Γ₈⊗t₂ Jahn–Teller model: third level of a sector

An electronic quartet is coupled to three degenerate vibrations aᵢ through Hermitian 4×4 matrices with ΓᵢΓₖ + ΓₖΓᵢ = 2δᵢₖ. Their number of quanta, N = Σaᵢ†aᵢ, has no cut-off, and in units of one quantum
H = N + 0.2ΣᵢΓᵢ(aᵢ + aᵢ†).
Enclose the third-lowest eigenvalue E among the states that H connects to a state with no quanta.

Bounds are rounded outwards (lower ones down, upper ones up). Gaps and percentage errors come from the printed numbers.

With A = ΣΓᵢaᵢ, anticommutation gives AA† + A†A = 2N + 3. So repeated A† generates a chain from N = 0, along which A†A takes the values 0, 3, 2, 5, 4, …. In this chain d(n) = ⟨n|H|n⟩ and β(n) = ⟨n−1|H|n⟩², counting sites from 0.
d(2j) = 2j, β(2j) = 0.04(2j).
d(2j+1) = 2j + 1, β(2j+1) = 0.04(2j+3).
Thus d = 0, 1, 2, 3, 4, 5, 6, 7, … and β = 0, 0.12, 0.08, 0.2, 0.16, 0.28, 0.24, 0.36, ….

For any weight q > 0, a link can lower the energy by at most qψ(n)² + (β/q)ψ(n−1)², by a completed square. So H ≥ diag R, with R(n) = d(n) − q(n) − β(n+1)/q(n+1) and q(0) = 0. For the tail, q(2j) = 0.4(2j) and q(2j+1) = 0.16(2j+3) give
R(2j) = 2j − 0.4(2j) − 0.25 = 1.2j − 0.25,
R(2j+1) = 2j + 1 − 0.16(2j+3) − 0.1 = 1.68j + 0.42.
Beyond site 5, R(n) ≥ R(6) = 3.35 ≥ x = 1.899, so there the pivots of H − x, eliminated inwards by p(n) = d(n) − x − β(n+1)/p(n+1), are at least q(n). From q(6) = 2.4, rounding down:
p(5): 3.101 − 0.24/2.4 → 3.001
p(4): 2.101 − 0.28/3.001 → 2.007
p(3): 1.101 − 0.16/2.007 → 1.021
p(2): 0.101 − 0.2/1.021 → −0.095
p(1): −0.899 + 0.08/0.095 → −0.057
p(0): −1.899 + 0.12/0.057 → 0.206
With two negative pivots, Sylvester's law of inertia allows at most two levels below x, so E ≥ 1.899.

Cutting the chain after site 5 can only raise each level (Ritz). At x = 1.901, rounding up:
p(5): 3.099 → 3.099
p(4): 2.099 − 0.28/3.099 → 2.009
p(3): 1.099 − 0.16/2.009 → 1.02
p(2): 0.099 − 0.2/1.02 → −0.097
p(1): −0.901 + 0.08/0.097 → −0.076
p(0): −1.901 + 0.12/0.076 → −0.322
Three are negative, so E < 1.901.

Likewise, with more digits and enough sites to converge, for levels 1 to 4:
level | uncoupled | lower | upper
1 | 0 | −0.1119 | −0.1118
2 | 1 | 1.0251 | 1.0252
3 | 2 | 1.8996 | 1.8997
4 | 3 | 3.0144 | 3.0145
Levels 2 and 3 stay at least 0.874 apart.

Levels 2 to 4 have the mean spacing D ≈ 0.995. Each row is a separate certificate, whose pivots keep more digits than the worked ones.
last site kept | lower (pivots) | upper (chain cut there) | gap/D | time
2 | 1.85 | 2.08 | 0.23 | 3 ms
3 | 1.896 | 1.911 | 0.015 | 3 ms
4 | 1.8986 | 1.9002 | 0.0016 | 4 ms
5 | 1.899673 | 1.899692 | 1.9e-5 | 5 ms
6 | 1.89968054 | 1.89968121 | 6.7e-7 | 3 ms
7 | 1.8996810268 | 1.8996810306 | 3.8e-9 | 3 ms

The uncertified eigenvector's largest weights are 75.9% on site 2, 14.6% on site 3 and 8.7% on site 1, with ⟨N⟩ ≈ 2.07. Second-order perturbation theory about site 2 gives 2 + 0.08/1 − 0.2/1 ≈ 1.880, which is too low by 2.0% of D.